Levels of a harmonic trap with a Gaussian plug, bounded by its classical partition function

In the continuum in three dimensions, H = −½∇² + V(r) (ħ = 1, unit mass), with V(r) = r²/2 + e^(−2r²). Bound the lowest level E for ℓ = 0, 1, 2, 3, 4, 8 and 10, from integrals of the Boltzmann factor e^(−tV). Errors, in brackets, are relative to the kinetic energy.

Bounds are rounded outwards (lower ones down, upper ones up). Errors come from the printed numbers, unless stated otherwise; those marked "under" are worst cases, rounded up.

Dividing out r^ℓ makes each of these levels a ground state in D = 3 + 2ℓ dimensions. There the classical partition function is Z = cJ/(0.5t)^(D/2), with J = ∫r^(D−1) e^(−tV) dr and c = 2^(1−D)/Γ(D/2). Golden–Thompson gives e^(−tE) ≤ Z for every t (Symanzik's bound). One can instead bound the kinetic energy by the density's entropy (log-Sobolev), and then use Gibbs' variational principle. That raises the bound to E ≥ (D ln(e/2) − ln Z)/t, which is exact for an oscillator. For comparison, Hardy's inequality gives E ≥ min[V + 0.125(D − 2)²/r²]. From above, ψ = e^(−tV/2) has the energy ⟨V⟩ + 0.125t²⟨V′²⟩, where V′ = r − 4r e^(−2r²). Integrals are enclosed in interval arithmetic, and errors are measured from the middle of a validated node count's interval.

For ℓ = 0, D = 3, c = 1/(2√π) and 1.6756 < E < 1.6757, with a kinetic energy near 0.671.
- Hardy's inequality gives the minimum of V + 0.125/r², at r ≈ 0.94, so E ≥ 0.754 (137%).
- Symanzik, at t = 3.2: J ≈ 0.1103 and ln Z ≈ −4.175, so E ≥ 1.304 (55%).
- Log-Sobolev, at t = 2.2: J ≈ 0.26879, so tE is at least about 0.9206 + 2.7223, and E ≥ 1.655 (3.1%). Numerically, Gibbs' step causes 78% of the unrounded error.
- The trial state, at t = 1.8: ⟨V⟩ ≈ 1.0910 and ⟨V′²⟩ ≈ 1.61312, so E ≤ 1.745 (10%).

The log-Sobolev bound in the other sectors:
ℓ | c | t | J | ln Z | lower
1 | 1/(12√π) | 2.1 | 0.521964 | −3.82940 | 2.5541 (0.53%)
2 | 1/(120√π) | 2.02 | 1.543836 | −4.960413 | 3.5190 (0.097%)
3 | 1/(1680√π) | 2.01 | 5.611392 | −6.296559 | 4.50658 (0.019%)
4 | 1/(30240√π) | 2.003 | 25.839117 | −7.6456401 | 5.502257 (0.0035%)
8 | 1/(17643225600√π) | 2 | 59642.75846 | −13.169854651 | 9.50002911 (4.3×10⁻⁶%)
10 | 1/(28158588057600√π) | 2 | 5949672.8674 | −15.9423916531 | 11.500003250 (under 2×10⁻⁷%)

The other two lower bounds, the trial state's upper bound, and the true level with its uncertified kinetic energy:
ℓ | Hardy | Symanzik | trial state | E between | ⟨T⟩
1 | 1.54 (85%) | 1.92 (53%) | 2.590 (2.5%) | 2.56045 and 2.56046 | 1.20
2 | 2.50 (59%) | 2.61 (53%) | 3.5306 (0.57%) | 3.52067 and 3.52068 | 1.73
3 | 3.50 (45%) | 3.32 (53%) | 4.5100 (0.13%) | 4.506999 and 4.507000 | 2.24
4 | 4.50 (36%) | 4.05 (53%) | 5.50317 (0.030%) | 5.5023533 and 5.5023534 | 2.75
8 | 8.50 (21%) | 6.98 (53%) | 9.5000322 (0.000061%) | 9.50002931 and 9.50002932 | 4.75
10 | 10.50 (17%) | 8.46 (53%) | 11.50000341 (2.7×10⁻⁶%) | 11.50000325 and 11.50000326 | 5.75

Hardy beats Symanzik for ℓ = 3, 4, 8 and 10, but never beats log-Sobolev here.